Ground-state bootstrap of an anharmonic well in a magnetic field

A spinless particle of unit mass and charge moves in ℝ³, with ħ = 1, in a uniform field B = 2 along z. H = ½(p − A)² + V, with A = ½B(−y, x, 0) and
  V = −2(x² + y² + z²) + 0.25(x² + y² + z²)² − 0.5xyz.
Bound the ground energy E₀ on both sides.

Bounds, including those on V and trial energies, are rounded outwards (lower ones down, upper ones up). Widths, growth factors and percentages come from the printed numbers, and keep two significant digits.

Expanded,
  H = 0.5p_x² + 0.5p_y² + 0.5p_z² − xp_y + yp_x + 0.25x⁴ + 0.5x²y² + 0.5x²z² + 0.25y⁴ + 0.5y²z² + 0.25z⁴ − 0.5xyz − 1.5x² − 1.5y² − 2z².
Means are averaged over the symmetries (x, y) → (−x, −y); (y, z) → (−y, −z) with complex conjugation; (x, y, z) → (y, −x, −z). The equations of motion are
  i[H, x] = p_x + y
  i[H, y] = p_y − x
  i[H, z] = p_z
  i[H, p_x] = p_y − x³ − xy² − xz² + 0.5yz + 3x
  i[H, p_y] = −p_x − x²y − y³ − yz² + 0.5xz + 3y
  i[H, p_z] = −x²z − y²z − z³ + 0.5xy + 4z
and stationarity gives
  O = xp_x: ⟨p_x²⟩ + ⟨xp_y⟩ + ⟨yp_x⟩ − ⟨x⁴⟩ − ⟨x²y²⟩ − ⟨x²z²⟩ + 0.5⟨xyz⟩ + 3⟨x²⟩ = 0
  O = yp_y: ⟨p_y²⟩ − ⟨xp_y⟩ − ⟨yp_x⟩ − ⟨x²y²⟩ − ⟨y⁴⟩ − ⟨y²z²⟩ + 0.5⟨xyz⟩ + 3⟨y²⟩ = 0
  O = zp_z: ⟨p_z²⟩ − ⟨x²z²⟩ − ⟨y²z²⟩ − ⟨z⁴⟩ + 0.5⟨xyz⟩ + 4⟨z²⟩ = 0
No operator lowers the ground energy, so ⟨O†[H, O]⟩ ≥ 0:
  O = x − iy: −⟨xp_y⟩ + ⟨yp_x⟩ + ⟨x²⟩ + ⟨y²⟩ + 1 ≥ 0
  O = p_x + ip_y: −⟨p_x²⟩ − ⟨p_y²⟩ + ⟨x³p_y⟩ − ⟨x²yp_x⟩ + ⟨xy²p_y⟩ + ⟨xz²p_y⟩ − ⟨y³p_x⟩ − ⟨yz²p_x⟩ + 0.5⟨xzp_x⟩ − 0.5⟨yzp_y⟩ − 3⟨xp_y⟩ + 3⟨yp_x⟩ + 2⟨x²⟩ + 2⟨y²⟩ + ⟨z²⟩ − 3 ≥ 0
  O = p_x − ip_y: ⟨p_x²⟩ + ⟨p_y²⟩ − ⟨x³p_y⟩ + ⟨x²yp_x⟩ − ⟨xy²p_y⟩ − ⟨xz²p_y⟩ + ⟨y³p_x⟩ + ⟨yz²p_x⟩ − 0.5⟨xzp_x⟩ + 0.5⟨yzp_y⟩ + 3⟨xp_y⟩ − 3⟨yp_x⟩ + 2⟨x²⟩ + 2⟨y²⟩ + ⟨z²⟩ − 3 ≥ 0
  O = p_x − ix: −⟨p_x²⟩ + ⟨xp_y⟩ − ⟨yp_x⟩ − ⟨x⁴⟩ − ⟨x²y²⟩ − ⟨x²z²⟩ + 0.5⟨xyz⟩ + 4.5⟨x²⟩ + 0.5⟨y²⟩ + 0.5⟨z²⟩ − 1 ≥ 0
  O = p_z − iz: −⟨p_z²⟩ − ⟨x²z²⟩ − ⟨y²z²⟩ − ⟨z⁴⟩ + 0.5⟨xyz⟩ + 0.5⟨x²⟩ + 0.5⟨y²⟩ + 5.5⟨z²⟩ − 1.5 ≥ 0
Products of x and p are Weyl-ordered.

The lowest Landau level and V ≥ −4.86, which a sum of squares proves, give E₀ ≥ −3.86. With mixed moments, H equals −3.6 + Σ v†Gv, where the positive pivots of G's Gaussian elimination show that it is a sum of squares:
  v = (y² + z², x², 1), G = [0.25, 0.205, −1.09; 0.205, 0.25, −1.007; −1.09, −1.007, 4.952], pivots ≈ 0.25, 0.082, 0.043
    v†Gv = 0.25x⁴ + 0.41x²y² + 0.41x²z² + 0.25y⁴ + 0.5y²z² + 0.25z⁴ − 2.014x² − 2.18y² − 2.18z² + 4.952
  v = (p_z, ixy, iz), G = [0.5, 0.202, −0.294; 0.202, 0.09, −0.125; −0.294, −0.125, 0.18], pivots ≈ 0.50, 0.0084, 0.0025
    v†Gv = 0.5p_z² + 0.09x²y² − 0.25xyz + 0.18z² − 0.294
  v = (p_y, ip_x, ixz, iy, x), G = [0.5, −0.466, 0.0702, −0.568, −0.5; −0.466, 0.5, 0, 0.5, 0.49; 0.0702, 0, 0.09, −0.125, −0.0462; −0.568, 0.5, −0.125, 0.68, 0.557; −0.5, 0.49, −0.0462, 0.557, 0.514], pivots ≈ 0.50, 0.066, 0.015, 0.0045, 0.0052
    v†Gv = 0.5p_x² + 0.5p_y² − xp_y + yp_x + 0.09x²z² − 0.25xyz + 0.514x² + 0.68y² − 1.058
So E₀ ≥ −3.6.

By themselves, squares O†O with O above weight 2 add nothing, since their leading terms can't cancel. They count in the rows that impose both ⟨O†O⟩ ≥ 0 and ⟨O†[H, O]⟩ ≥ 0. The weights are 1 for x, y and z and 2 for each momentum. The table has the least and greatest ⟨H⟩ that the constraints allow, for all O up to a weight, from exactly checked semidefinite duals. The width between them is relative to E₀ − min V ≈ 2.59.

constraints | free moments | lower | upper | width | seconds
squares only | 12 | −3.48 | none | — | 0.05
both, weight 2 | 12 | −3.48 | −1.16 | 0.90 | 0.1
both, weight 3 | 32 | −2.43 | −1.25 | 0.46 | 0.4
both, weight 4 | 68 | −2.288 | −1.85 | 0.17 | 3
both, weight 5 | 135 | −2.2756 | −2.15 | 0.048 | 30

A trial state with 24 oscillator states a mode gives E₀ ≤ −2.2685. With constraints left out at weight 4, each bound's distance from the opposite end of the best interval, [−2.2756, −2.2685], grows by the factor in brackets:

restriction | lower | upper
momenta appear in no product | −2.86 (×30) | −1.20 (×2.5)
no product of two momenta | −2.318 (×2.5) | −1.83 (×1.0)
no O above weight 2 mixes variables | −2.76 (×25) | −1.17 (×2.6)
⟨O†[H, O]⟩ ≥ 0 only to weight 3, stationarity kept | −2.43 (×8.3) | −1.25 (×2.4)
⟨O†O⟩ only to weight 3 | −2.351 (×4.2) | −1.76 (×1.2)

With ⟨H⟩ at most the trial state's energy, the constraints bound other means, beside uncertified values.

mean of | certified at weight 4 | an optimum with squares only
L = xp_y − yp_x | [1.81, 2.64] | 1.79
x² + y² | [2.64, 3.11] | 2.72
(x² + y²)² | [9.0, 11.8] | 7.80

The trial states (x + iy)ᵐ exp(−(x² + y²)/4v − z²/3.48) have energies
  m = 0: 0.25/v − 3579691/3480000 − 2.13v + 2v² ≤ −1.184 at v = 0.67
  m = 1: 0.5/v − 7059691/3480000 − 4.26v + 6v² ≤ −1.660 at v = 0.51
  m = 2: 0.75/v − 10539691/3480000 − 6.39v + 12v² ≤ −1.813 at v = 0.43
  m = 3: 1/v − 14019691/3480000 − 8.52v + 20v² ≤ −1.746 at v = 0.38
At B = 0, weight 4 and a trial state put the ground energy in [−2.7642, −2.7556], so the diamagnetic shift is in [0.4800, 0.4957]. Keeping the zero-field state adds B²⟨x² + y²⟩/8 ≈ 1.272, which is 160% above the shift's upper bound. In other fields, at weight 4:

B | E₀ | ⟨xp_y − yp_x⟩
1 | [−2.59, −2.30] | [0.1, 1.4]
3 | [−1.93, −1.37] | [1.4, 4.3]
4 | [−1.53, −0.87] | [1.9, 6.0]